Error bounds on the dipole moment μ_x of sarcosine

Sarcosine, C₃H₇NO₂, has the SMILES CNCC(=O)O, whose order numbers its heavy atoms. The conformer taken has these (x, y, z) in Å: C1 (−0.52, 0.43, 1.66), N2 (0.69, −0.12, 1.05), C3 (0.45, −0.79, −0.21), C4 (0.13, 0.14, −1.38), O5 (0.32, 1.34, −1.38), O6 (−0.36, −0.53, −2.44), H on C1 (−1.08, 1.13, 1.02), H on C1 (−0.25, 0.95, 2.59), H on C1 (−1.19, −0.40, 1.94), H on N2 (1.35, 0.63, 0.89), H on C3 (1.33, −1.37, −0.50), H on C3 (−0.37, −1.52, −0.10), H on O6 (−0.50, 0.13, −3.15). Ĥ is the Coulomb Hamiltonian of 8 electrons (40 more are frozen) in 8 orbitals: 21a² 22a² 23a² 24a² of Hartree–Fock (RHF) in cc-pVDZ, and the span of their 4 most occupied MP2 natural virtuals. Its rounded integrals define a finite-basis problem, not the continuum one. Energies are in mEh, with totals counted from E(RHF) = −321.888 Eh. The Fock levels are 21a −514 (44% on H), 22a −479 (58% on O5), 23a −457 (70% on O5), 24a −380 (70% on N2), 25a 406 (59% on C4), 26a 677 (36% on H), 27a 862 and 28a 928. Percentages are uncertified weights of orbitals on atoms (all H together) and, below, of vectors in excitations i → a of the RHF determinant (only the largest are listed).

ψ is the lowest of 1764 ¹A states (in C₁), and A is the dipole moment μ_x, Σqx over all charges q, about the centre of nuclear charge (in D). Operators are projected on these states. Enclose ⟨A⟩ in ψ from the means E, a and standard deviations σ, Δ of Ĥ, A in trial states φ: configuration interaction with at most a given number of unpaired electrons, the seniority. A sharp floor under the second level may be used. Bounds are rounded outwards. Widths are taken from the printed bounds; other table entries, intermediate steps and diagnostics use unrounded values.

As an exception, ratios quoted in the text come from the printed numbers. Bounds on sin θ are rounded up, and the worst-case cos θ down.

The one-electron matrix of A has the rounded eigenvalues −2.64, −1.44, −1, −0.84, −0.37, 0.26, 0.79, 1.44, and the frozen electrons add 2.00. Filling the unrounded ones from either end with 4 pairs gives A₋ = −9.9 ≤ A ≤ A₊ = 6.3. Shell by shell, RHF gives 1.998 (frozen electrons) + 2×1.277 (21a) − 2×0.116 (22a) − 2×0.745 (23a) − 2×1.713 (24a) ≈ −0.60. The determinant's Δ² = 2×0.541² (22a → 25a) + 2×0.517² (24a → 28a) + 2×0.326² (24a → 27a) + 2×0.282² (21a → 26a) + 2×0.261² (24a → 25a) + 2×0.241² (23a → 28a) + … ≈ 1.47², and its σ² = 306² is 31% 22a 23a → 25a 27a, 19% 22a² → 25a² and 9.8% 23a² → 27a². The second ¹A level (86% 23a → 25a), rounded down, is β = 385. A verified Cholesky factorization of Ĥ − β plus a rank-one term proves that only ψ lies below it (this step needs the whole matrix, and is not timed below).

Write ψ = φ cos θ + χ sin θ, with χ ⊥ φ. Any admixture of levels above β adds to the spread of φ's energy, so (Temple, Eckart) tan θ ≤ σ/(β − E), which for seniority 0 is 212.3/(385 + 27.2): at worst, sin θ = 0.4579 and cos θ = 0.8890. If B ⪰ 0 has mean b in φ, Cauchy–Schwarz gives ⟨B⟩ ≥ ⟨ψ|B|φ⟩²/b ≥ (b cos θ − Δ sin θ)²/b for a positive bracket (Weinhold). Here a = −0.61 and Δ = 1.404. For B = A + 9.9 the bracket is 9.29×0.8890 − 1.404×0.4579 = 7.62, so ⟨A⟩ ≥ −9.9 + 7.62²/9.29 ≈ −3.7. For B = 6.3 − A the bracket is 6.91×0.8890 − 1.404×0.4579 = 5.50, so ⟨A⟩ ≤ 6.3 − 5.50²/6.91 ≈ 2.0.

The same steps for each trial state, with the milliseconds taken to find it, give:
φ | dimension | ms | E | σ | a | Δ | sin θ ≤ | lower | upper
RHF | 1 | <0.1 | 0.0 | 306 | −0.60 | 1.47 | 0.622 | −5.6 | 3.4
seniority 0 | 70 | 0.4 | −27.2 | 212 | −0.61 | 1.40 | 0.458 | −3.7 | 2.0
seniority 2 | 630 | 24 | −32.7 | 177 | −0.61 | 1.38 | 0.392 | −3.0 | 1.4
seniority 4 | 1470 | 310 | −50.5 | 11.0 | −0.62 | 1.34 | 0.0254 | −0.70 | −0.54
seniority 6 | 1750 | 520 | −50.5 | 9.46 | −0.62 | 1.34 | 0.0218 | −0.68 | −0.55

Every interval contains the RHF value, −0.596, so the direction of the correlation shift is not decided. ⟨A⟩ is negative, as seniority 4 is the first to prove. The width at seniority 6 is 6.0 times 0.0216, the distance from RHF's −0.5958 to the uncertified true −0.6174.

Diagonalization (uncertified) gives E₀ = −50.50 and ⟨A⟩ = −0.617, and locates the slack. For some of the trial states, the table compares the bound on sin θ that an exact E₀ would allow with the true value, and then shows what the error χ is made of and how much it changes ⟨A⟩:
φ | E − E₀ | Eckart's √((E − E₀)/(β − E₀)) | true sin θ | χ | unsigned cosine of χ and (A − a)φ | linear term, sin 2θ ⟨χ, Aφ⟩ | ⟨A⟩ − a
seniority 0 | 23 | 0.24 | 0.11 | 98% doubles | 0.018 | −0.0055 | −0.0096
seniority 2 | 18 | 0.21 | 0.10 | 99% doubles | 0.0055 | −0.0015 | −0.0050
seniority 4 | 0.033 | 0.0088 | 0.0030 | 94% quadruples | 0.016 | −0.00013 | −0.00014
seniority 6 | 0.024 | 0.0075 | 0.0026 | 99% quadruples | 0.0028 | −2.0×10⁻⁵ | −2.7×10⁻⁵

At seniority 2, the bound on sin θ is 3.9 times the truth: it allows for an error only 435 above E₀, while the root-mean-square excitation is 1750. For seniority 2, (A − a)φ is 98% singles and χ mainly doubles, and taking the two as parallel overstates the linear term 180-fold.

With seniority 6's sin θ ≤ 0.0218, other observables are bounded too:
observable | range | RHF | a | Δ | lower | upper
dipole moment μ_y, Σqy over all charges q, about the centre of nuclear charge (in D) | [−15.2, 14] | −0.84 | −0.85 | 3.51 | −1.01 | −0.69
dipole moment μ_z, Σqz over all charges q, about the centre of nuclear charge (in D) | [−54, 51] | −0.73 | −0.75 | 1.54 | −0.85 | −0.66

Varying N2–C3 (moving its two sides rigidly), with new orbitals, seniority 6 gives:
N2–C3 | β − E | σ | sin θ ≤ | range | a | Δ | lower | upper
1.30 Å | 428 | 11.9 | 0.0278 | [−9.3, 6] | −0.59 | 2.17 | −0.72 | −0.46
1.45 Å | 435 | 9.46 | 0.0218 | [−9.9, 6.3] | −0.62 | 1.34 | −0.68 | −0.55
1.70 Å | 430 | 12.9 | 0.0301 | [−10.6, 3.3] | −0.72 | 1.27 | −0.81 | −0.64
2.00 Å | 267 | 11.4 | 0.0427 | [−9.4, 4.1] | −0.83 | 1.28 | −0.96 | −0.71
2.30 Å | 184 | 11.3 | 0.0612 | [−9.9, 5.3] | −0.90 | 1.29 | −1.10 | −0.72